Temple's bound for He₂H₃⁶⁺ as an uneven chain

Nuclei 1–5, of charges 1, 2, 1, 2, 1, are fixed on the z axis at 0, 0.8, 2.4, 4 and 4.8. An electron in ℝ³, at distances r₁, …, r₅ from them, has H = −½Δ − 1/r₁ − 2/r₂ − 1/r₃ − 2/r₄ − 1/r₅ in atomic units. We enclose its ground energy E from a trial function's mean ⟨H⟩ and variance σ².

Bounds are rounded outwards (lower ones down, upper ones up), and gaps come from the printed numbers. Each basis's ⟨H⟩ and Eckart's numerator are rounded up, and ρ and Eckart's denominator down.

The point group D∞h makes the sites within {1,5} and {2,4} equivalent. The distances, which the sums use unrounded, are
site | to 1 | to 2 | to 3 | to 4 | to 5 | others' charge/distance, summed | ⟨H⟩ in its 1s orbital
1 | 0 | 0.8 | 2.4 | 4 | 4.8 | 3.63 | −3.20
2 | 0.8 | 0 | 1.6 | 3.2 | 4 | 2.75 | −4.61
3 | 2.4 | 1.6 | 0 | 1.6 | 2.4 | 3.33 | −3.55

The ground state has no node, so the group leaves it unchanged, and all trial functions below are invariant too. If ρ is at most the next level of that symmetry, then ⟨(H−E)(H−ρ)⟩ ≥ 0, so E ≥ ⟨H⟩ − σ²/(ρ − ⟨H⟩) once ⟨H⟩ < ρ. Birman–Schwinger with N Sturmian shells on each of the 5 sites and a bounded tail certifies these floors under the first three such levels:
N | lowest | second | third | time
2 | −7.09 | −4.79 | −4.56 | 20 ms
4 | −5.42 | −3.60 | −2.95 | 10 ms
6 | −4.96 | −3.43 | −2.47 | 20 ms
8 | −4.82 | −3.38 | −2.32 | 20 ms
12 | −4.75 | −3.36 | −2.24 | 60 ms
20 | −4.724 | −3.346 | −2.207 | 0.3 s
So take ρ = −3.35.

As a first trial function u, add up
2e^(−2rᵢ²) + e^(−12rᵢ²) for i = 1,5;
2e^(−0.4rᵢ²) + 10e^(−2rᵢ²) + 7e^(−12rᵢ²) for i = 2,4;
2e^(−2r₃²).
With T = −½Δ and V = T − H, normalized u has ⟨T⟩ = 2.01, ⟨V⟩ = 6.69, ‖Tu‖² = 14.26, 2⟨Tu,Vu⟩ = 48.19 and ⟨V²⟩ = 59.70. So ⟨H⟩ is in [−4.68, −4.67] and σ² = ‖Hu‖² − ⟨H⟩² ≈ 14.26 − 48.19 + 59.70 − 21.89, from unrounded integrals, is at most 3.89, which gives E ≥ −4.68 − 3.89/1.32 ≥ −7.63.

Now give each site Gaussians with exponents 0.1×2.5ʲ, j = 0–31 for s, 1–10 for p, 1–6 for d and 2–4 for f, and keep their combinations of that symmetry; the interval integrals take 3.9 s. Temple uses the Ritz vector, and Lehmann's bound is Temple's maximized over the basis, which grows in j or in angular momentum, whichever gives the smaller σ². The split is the percentage of σ² within 0.06 of a site, from 0.06 to 0.6, and beyond 0.6 (uncertified).
basis | size | ⟨H⟩ | σ² ≤ | split | Temple | Lehmann | its gap/(−E)
s, j≤3 | 12 | −4.527 | 4.69 | 40/52/8 | −8.52 | −6.58 | 44%
s, j≤6 | 21 | −4.707 | 3.16 | 87/13/<1 | −7.04 | −5.76 | 22%
s, j≤10 | 33 | −4.712 | 0.664 | 92/7/1 | −5.20 | −5.04 | 7.0%
s, j≤15 | 48 | −4.7124 | 0.116 | 57/35/8 | −4.798 | −4.781 | 1.5%
s, j≤20 | 63 | −4.7124 | 0.0580 | 14/71/15 | −4.755 | −4.746 | 0.71%
sp, j≤20 | 83 | −4.71565 | 0.0125 | 54/27/19 | −4.7249 | −4.7244 | 0.19%
sp, j≤25 | 98 | −4.71565 | 0.00659 | 12/51/37 | −4.7205 | −4.7201 | 0.094%
spd, j≤25 | 116 | −4.715945 | 0.000820 | 81/13/6 | −4.71655 | −4.71652 | 0.012%
spd, j≤31 | 134 | −4.715945 | 0.000204 | 24/53/23 | −4.71610 | −4.71608 | 0.0029%
spdf, j≤31 | 140 | −4.715945 | 0.000203 | 25/54/21 | −4.71610 | −4.71608 | 0.0029%
In the last row Temple's bound is 0.000203/1.37 ≈ 0.00015 under ⟨H⟩, and beats the Sturmian floor −4.724.

Raising the top exponent from 954 to 93132 divides σ² by 5.7 and lifts Temple's bound by 0.40, while the unrounded ⟨H⟩ moves by 2×10⁻⁵. A missing cusp costs variance in proportion to (charge × ψ)² at the site. The best ψ has |ψ| = 0.39 at {1,5}, |ψ| = 1.2 at {2,4} and |ψ| = 0.21 at {3}, which, counting every site, predicts shares of 3%, 97% and <1%; within 0.06 of the sites, the row s, j≤10 has 3%, 97% and <1%. In the row s, j≤6, Lehmann's vector cuts Temple's error, measured from −4.715945, 2.2-fold although only 47% of it is the wanted state; 50% is the last row's second Ritz state, at −3.34.

Leaving out some of the 140 functions moves the two unrounded bounds as follows:
left out | ⟨H⟩ rises by | Lehmann falls by
j>10 | 2.5×10⁻⁵ | 0.20
exponents up to 0.25 | 5.6×10⁻⁵ | 0.00013
p | 0.0015 | 0.0035
d | 8.7×10⁻⁵ | 0.0018
f | 2.8×10⁻⁷ | 6.8×10⁻⁶
those on {1,5} | 0.0051 | 0.0077
those on {2,4} | 0.15 | 0.27
those on {3} | 0.0030 | 0.00062

The second level's floor from N = 2, −4.79, is under E itself and can't serve as ρ. With ρ = −3.6 from N = 4, Temple's last gap would be 0.00018 in place of 0.00015. Ignoring symmetry, ρ couldn't exceed the first excited level, about −4.6600 (uncertified), which would widen the gap at least 24-fold. Lehmann's method with two levels under ρ = −2.21 gives E ≥ −4.71602. Its floor for the second level of this symmetry, with the second Ritz value, puts that level in [−3.343907, −3.343855], which is [1.37203, 1.37217] above E. By Eckart's inequality, at most (⟨H⟩ − E)/(ρ − E) ≤ 7.5×10⁻⁵/1.36 ≤ 5.6×10⁻⁵ of the last Ritz vector's squared norm lies outside the true state. Altogether −4.71602 ≤ E ≤ −4.715945.